Three polarized electrons on a sphere around a monopole

Three polarized electrons move on a continuous sphere of radius R = 1 bohr, pierced evenly by seven flux quanta (all Landau levels, no Zeeman term). In units of R and ħ²/mR², and with kinetic momenta π, H = Σ½πᵢ² + ΣV over three pairs, with V = 1/r along the chord r. E is the lowest level with L = 9/2.

Bounds are rounded outwards (lower ones down, upper ones up). Gaps come from the printed numbers.

Shells l = 7/2, 9/2, 11/2, 13/2, … have energies 1.75, 6.25, 11.75, 18.25, … This symmetry first occurs in the configuration (7/2)³, and has 1, 4, 4, 3, 2, 8, 3, … multiplets at kinetic energies 5.25, 9.75, 14.25, 15.25, 18.75, 19.75, 21.75, … So r ≤ 2 gives E ≥ 5.25 + 3 × 0.5 = 6.75.

In Legendre polynomials 1/r = ΣPₖ and r = 4/3 − (4/5)P₁ − (4/21)P₂ − (4/45)P₃ − (4/77)P₄ − … By exchange symmetry and angular momentum J, that state and the first of some other symmetries have these numbers of pairs.
pair | J | ⟨1/r⟩ = ⟨P₀⟩ + ⟨P₁⟩ + … | ⟨r⟩ | L = 9/2 | L = 7/2 | L = 11/2 | L = 5/2
(7/2)², antisymmetric | 0 | 1 − 7/9 + 7/15 − 7/33 + 7/99 + … = 8/15 | 32/17 | 0 | 3/4 | 0 | 0
(7/2)², antisymmetric | 2 | 1 − 17/27 + 49/225 − 1/99 − 7/297 + … ≈ 0.56218 | 1.7974 | 13/42 | 5/12 | 5/6 | 11/6
(7/2)², antisymmetric | 4 | 1 − 23/81 − 7/45 + 101/1089 + 7/891 + … ≈ 0.65303 | 1.5817 | 150/77 | 3/4 | 13/22 | 2/11
(7/2)², antisymmetric | 6 | 1 + 7/27 − 7/45 − 119/1089 − 7/297 + … ≈ 0.96878 | 1.1666 | 49/66 | 13/12 | 52/33 | 65/66
For L = 9/2, first order is 5.25 + 1 × (0.1740 + 1.2721 + 0.7192), so E ≤ 7.416. Bazley's V ≥ Π(ΠV⁻¹Π)⁻¹Π, with Π projecting on this configuration, puts 1/⟨r⟩ for ⟨1/r⟩, giving 5.25 + 1 × (0.1722 + 1.2316 + 0.6364) ≈ 7.290. The untouched levels start at 9.75, so E ≥ 7.290.

Projecting V + c on all products under a kinetic cut leaves the others above cut − 3c. For example 1/(V + 15.6) ≈ 0.0605 − 0.00311P₁ − 0.00274P₂ − 0.00245P₃ − … Against Rayleigh–Ritz there, relative to the Coulomb shift 2.14:
cut | multiplets | c | lower | upper | gap | time
14.25 | 5 | 2.2 | 7.381 | 7.399 | 0.84% | 20 ms
19.75 | 14 | 4.1 | 7.3896 | 7.3955 | 0.28% | 70 ms
26.25 | 33 | 6.2 | 7.3920 | 7.3943 | 0.11% | 0.13 s
38.25 | 78 | 10.2 | 7.3929 | 7.3941 | 0.056% | 0.51 s
54.25 | 166 | 15.6 | 7.39340 | 7.39385 | 0.021% | 2.1 s
At the last cut c = 0 would give 7.39160. Altogether 7.39340 ≤ E ≤ 7.39385. In the trial state's main configurations, the projected (and trial) state has weight 0.996 (0.996) in (7/2)³ and 0.003 (0.003) in (7/2)²(9/2), and its pairs average P₁ ≈ −0.203 (−0.203), P₂ ≈ −0.123 (−0.123) and P₃ ≈ 0.038 (0.038).

The same method encloses those other symmetries' lowest levels.
symmetry | first in | first order | lowest level | against E
L = 7/2 | (7/2)³ | 5.25 + 1 × (0.4000 + 0.2342 + 0.4898 + 1.0495) ≈ 7.424 | [7.4006, 7.4018] | 0.00675 to 0.00840 above
L = 11/2 | (7/2)³ | 5.25 + 1 × (0.4685 + 0.3859 + 1.5266) ≈ 7.631 | [7.5977, 7.5994] | 0.20385 to 0.20600 above
L = 5/2 | (7/2)³ | 5.25 + 1 × (1.0307 + 0.1187 + 0.9541) ≈ 7.354 | [7.3322, 7.3333] | 0.06010 to 0.06165 below